Intermediate Hamiltonians for the Hulthén potential

In the continuum in three dimensions, H = −½∇² + V(r) in atomic units, with V(r) = −0.2/(e^(0.2r) − 1). Bound the lowest level E with ℓ = 0 and with ℓ = 1, by splitting off a solvable Coulomb Hamiltonian H₀ and projecting the rest on N functions. Errors, in brackets, are relative to the binding energy.

Bounds are rounded outwards (lower ones down, upper ones up), and the Sturmians' κ and Z in the safe direction. Errors come from the printed numbers.

Write H = H₀ + W with W > 0. By Cauchy–Schwarz, W ≥ Σ|i⟩(B⁻¹)ᵢⱼ⟨j| for any N functions, where Bᵢⱼ = ⟨i|1/W|j⟩. Bazley takes H₀'s lowest eigenstates, so the levels are bounded below by those of an N×N matrix, but capped at the first level of H₀ that is left out. Ritz's upper bound uses ⟨i|W|j⟩ in place of B⁻¹. Integrals and eigenvalues are enclosed in interval arithmetic, and errors are measured from the middle of a validated node count's interval. The tables give that matrix's lowest eigenvalue, the cap, and the resulting bounds.

For ℓ = 0, −0.405000001 < E < −0.404999999, and the next level is between −0.04501 and −0.04499. The base potential −1.05/r leaves W = 1.05/r − 0.2/(e^(0.2r) − 1). H₀'s levels begin −0.55125, −441/3200 and −49/800, and its first two reduced radial functions are r e^(−21r/20) and (1 − 21r/40)r e^(−21r/40). In the first, ⟨1/W⟩ ≈ 7.21759, whose inverse 0.138550 replaces ⟨W⟩ ≈ 0.147752. For N = 2, with normalized functions, B ≈ [[7.217590, −0.6698106], [−0.6698106, 10.95805]] and B⁻¹ ≈ [[0.139341, 0.00851721], [0.00851721, 0.0917777]].
N | matrix's lowest | cap | lower | Ritz | lower, next level
1 | −0.41270 | −441/3200 | −0.4127 (1.9%) | −0.4034 (0.40%) | −0.1379 (206%)
2 | −0.41211 | −49/800 | −0.4122 (1.8%) | −0.4039 (0.27%) | −0.0613 (36%)
3 | −0.41196 | −441/12800 | −0.4120 (1.7%) | −0.40403 (0.24%) | −0.0461 (2.4%)
4 | −0.411903 | −0.02205 | −0.4120 (1.7%) | −0.40407 (0.23%) | −0.0461 (2.4%)
6 | −0.41186 | −9/800 | −0.4119 (1.7%) | −0.40409 (0.22%) | −0.0461 (2.4%)

Bound Coulomb states are not complete, but the Sturmians Sₙ, which are r e^(−κr) times Laguerre polynomials orthonormal in the weight 1/r, are. With a base −Z/r, they make H₀ + ½κ² diagonal, with entries κ(n + 1) − Z for n = 0, 1, …. Projecting W on Sₙ/r then proves E ≥ −½κ² if that diagonal plus B⁻¹ is positive, and no omitted entry is negative. Any Z ≥ 1 keeps W positive, and Z is taken about as large as the omitted entries allow. The Ritz column uses its own κ, at which −½κ² is its result. For N = 1, κ = 0.900065 and Z = 1.8 give the entries −0.899935 and 0.00013, and B⁻¹ ≈ 0.89993522 lifts the first to 2.2×10⁻⁷. For N = 2, κ = 0.90000037 and Z = 2.7 give the entries −1.79999963, −0.89999926 and 0.00000111. Then B ≈ [[0.5548285419, 0.02056520006], [0.02056520006, 0.5294705765]], and the sum [[0.0049575372, −0.070106455], [−0.070106455, 0.99140283]] has determinant 1.4×10⁻⁹.
N | κ | Z | lower | Sturmian Ritz | time
1 | 0.900065 | 1.8 | −0.405059 (0.015%) | −0.3999 (1.3%) | 0.2 s
2 | 0.90000037 | 2.7 | −0.40500034 (0.000084%) | −0.404934 (0.016%) | 0.5 s
From below, one Sturmian beats the best result with six bound states.

For ℓ = 1, −0.041886050 < E < −0.041886049. With the base −1.05/r, H₀'s levels begin −441/3200, −49/800 and −441/12800, and its first two reduced radial functions are r²e^(−21r/40) and (1 − 7r/40)r²e^(−7r/20). In the first, ⟨1/W⟩ ≈ 10.428218, whose inverse 0.0958937 replaces ⟨W⟩ ≈ 0.0976322. For N = 2, with normalized functions, B ≈ [[10.42822, −1.045627], [−1.045627, 14.87694]] and B⁻¹ ≈ [[0.0965742, 0.00678773], [0.00678773, 0.0676952]].
N | matrix's lowest | cap | lower | Ritz
1 | −0.0419188 | −49/800 | −0.0613 (46%) | −0.0401 (4.3%)
2 | −0.042186 | −441/12800 | −0.04219 (0.73%) | −0.04153 (0.85%)
3 | −0.042178 | −0.02205 | −0.04218 (0.70%) | −0.04164 (0.59%)
4 | −0.042171 | −49/3200 | −0.04218 (0.70%) | −0.04167 (0.52%)
6 | −0.042163 | −441/51200 | −0.04217 (0.68%) | −0.04170 (0.44%)
The cap sets the lower bound on E at N = 1.

With Sturmians, the entries are κ(n + 2) − Z. For N = 1, κ = 0.35 and Z = 1.05 give the entries −0.35 and 0, and B⁻¹ ≈ 0.428387 lifts the first to 0.078. For N = 2, κ = 0.2922 and Z = 1.16 give the entries −0.5756, −0.2834 and 0.0088. Then B ≈ [[1.6385986, 0.43998800], [0.43998800, 1.5619001]], and the sum [[0.0846169, −0.185983], [−0.185983, 0.409237]] has determinant 0.000039.
N | κ | Z | lower | Sturmian Ritz | time
1 | 0.35 | 1.05 | −0.0613 (46%) | none found | 0.2 s
2 | 0.2922 | 1.16 | −0.04270 (1.9%) | −0.0359 (14%) | 0.6 s
3 | 0.28977 | 1.44 | −0.041984 (0.23%) | −0.0407 (2.8%) | 0.8 s
4 | 0.289479 | 1.73 | −0.041900 (0.033%) | −0.04167 (0.52%) | 1 s
6 | 0.2894352 | 2.3 | −0.04188637 (0.00077%) | −0.0418787 (0.018%) | 1.5 s
From below, three Sturmians beat the best result with six bound states.